4 particles with the Yukawa repulsion exp(−2r)/r in a periodic 3D cell

4 identical classical particles lie in a periodic cell of volume 4, which is a 1 : 1 : 2 box. They and their images interact by v(r) = exp(−2r)/r. Enclose e₀, the least value of the energy per particle e.

Bounds, including those on the frustration, are rounded outwards (lower ones down, upper ones up). Gaps come from the printed bounds.

The edges are 1.26, 1.26, 2.52, and the wave exp(2πik·x) with indices (n₁ n₂ n₃) has k² = q/6.35, where q = 4n₁² + 4n₂² + n₃². Take Ewald's split v = s + w with s = ∫ exp(−τr²) exp(−1/τ) dτ/√(πτ) over τ > π, and let a hat denote the Fourier transform. Then e = b + ½ Σ s(r) + ½ Σ m ŵ(k). The first sum is over a particle's partners and images, averaged over particles, and the second over k ≠ 0, with m = |Σ exp(2πik·x)|²/16. The constant is b = [ŵ(0) − w(0)]/2 = 0.8401218029. Both sums are nonnegative, and a particle's own images give 0.00192, so e₀ ≥ 0.8420.

A Bravais lattice fits if its reciprocal basis has integer indices with determinant ±4. The best found are:
basis | q | first three r (partners) | ½ Σ s | ½ Σ m ŵ | e, at most
(1 0 2) (0 1 2) (0 1 −2) | 8, 8, 8 | 1.091 (8), 1.26 (6), 1.782 (12) | 0.0204773620 | 0.0195920112 | 0.880191177
(1 0 1) (0 1 2) (0 1 −2) | 5, 8, 8 | 0.945 (4), 1.26 (4), 1.299 (4) | 0.0331 | 0.0323 | 0.9056
(0 0 2) (1 1 1) (1 −1 1) | 4, 9, 9 | 0.891 (4), 1.26 (4), 1.409 (8) | 0.04764 | 0.05104 | 0.9389
(0 0 2) (1 1 0) (1 −1 −1) | 4, 8, 9 | 0.891 (4), 1.26 (4), 1.336 (4) | 0.0478 | 0.0513 | 0.9393
None of 304 numerical descents beats the first.

Following Delsarte and Yudin, move a function g(x) = Σ g_k cos(2πk·x)/4 from the first sum to the second. Both stay nonnegative if g lies below s summed over images and g_k ≥ −ŵ(k), and the bound rises by [g₀ − g(0)]/2. Linear programs find g, and Taylor bounds on boxes prove the inequality. Gaps are relative to the 0.0401 between b and the upper bound. Unused waves have g_k = 0, so their ½ Σ m ŵ is dropped, which is listed for the best trial on the same scale. The relaxed (dual) optimum can give an unused wave an impossible m ≤ −0.002, and the first with k² < 5.5 is named.
q up to | waves | lower bound | gap | dropped | violated | seconds
1 | 2 | 0.8546 | 64% | 49% | m(0 0 2) = −0.33 | 0.3
4 | 8 | 0.8605 | 49% | 49% | – | 0.3
5 | 16 | 0.8605 | 49% | 49% | – | 0.09
13 | 54 | 0.880089 | 0.25% | 0.25% | – | 0.6 (second of two passes)
21 | 116 | 0.88018608 | 0.013% | under 0.1% | – | 0.1
29 | 174 | 0.880191119 | 0.00014% | under 0.1% | – | 0.1 (second of two passes)
So 0.880191119 ≤ e₀ ≤ 0.880191177. The smallest gaps also reflect the solver's tolerance, which tightens from row to row.

Some waves of the best certificate, with m averaged over those related by symmetry (uncertified; 0 means zero within the solvers' tolerance):
indices | number | q | k | ŵ | ŵ + g_k | m, relaxed | m, trial
(0 0 1) | 2 | 1 | 0.397 | 0.545 | 0.531 | 0 | 0
(0 0 2) | 2 | 4 | 0.794 | 0.0438 | 0.0113 | 0 | 0
(1 0 0) | 4 | 4 | 0.794 | 0.0438 | 0.0202 | 0 | 0
(1 0 1) | 8 | 5 | 0.887 | 0.0220 | 3.1×10⁻⁵ | 0 | 0
(1 0 2) | 8 | 8 | 1.122 | 0.00325 | 0 | 1 | 1
(1 1 0) | 4 | 8 | 1.122 | 0.00325 | 0 | 1 | 1
(0 0 3) | 2 | 9 | 1.191 | 0.00178 | 3.5×10⁻⁵ | 0 | 0
(1 1 1) | 8 | 9 | 1.191 | 0.00178 | 5.5×10⁻⁵ | 0 | 0
(1 1 2) | 8 | 12 | 1.375 | 0.000307 | 0.00030 | 0 | 0

The infinite fcc crystal has e = 0.880169541. This cell provably frustrates it, by between 2.15×10⁻⁵ and 2.17×10⁻⁵ per particle.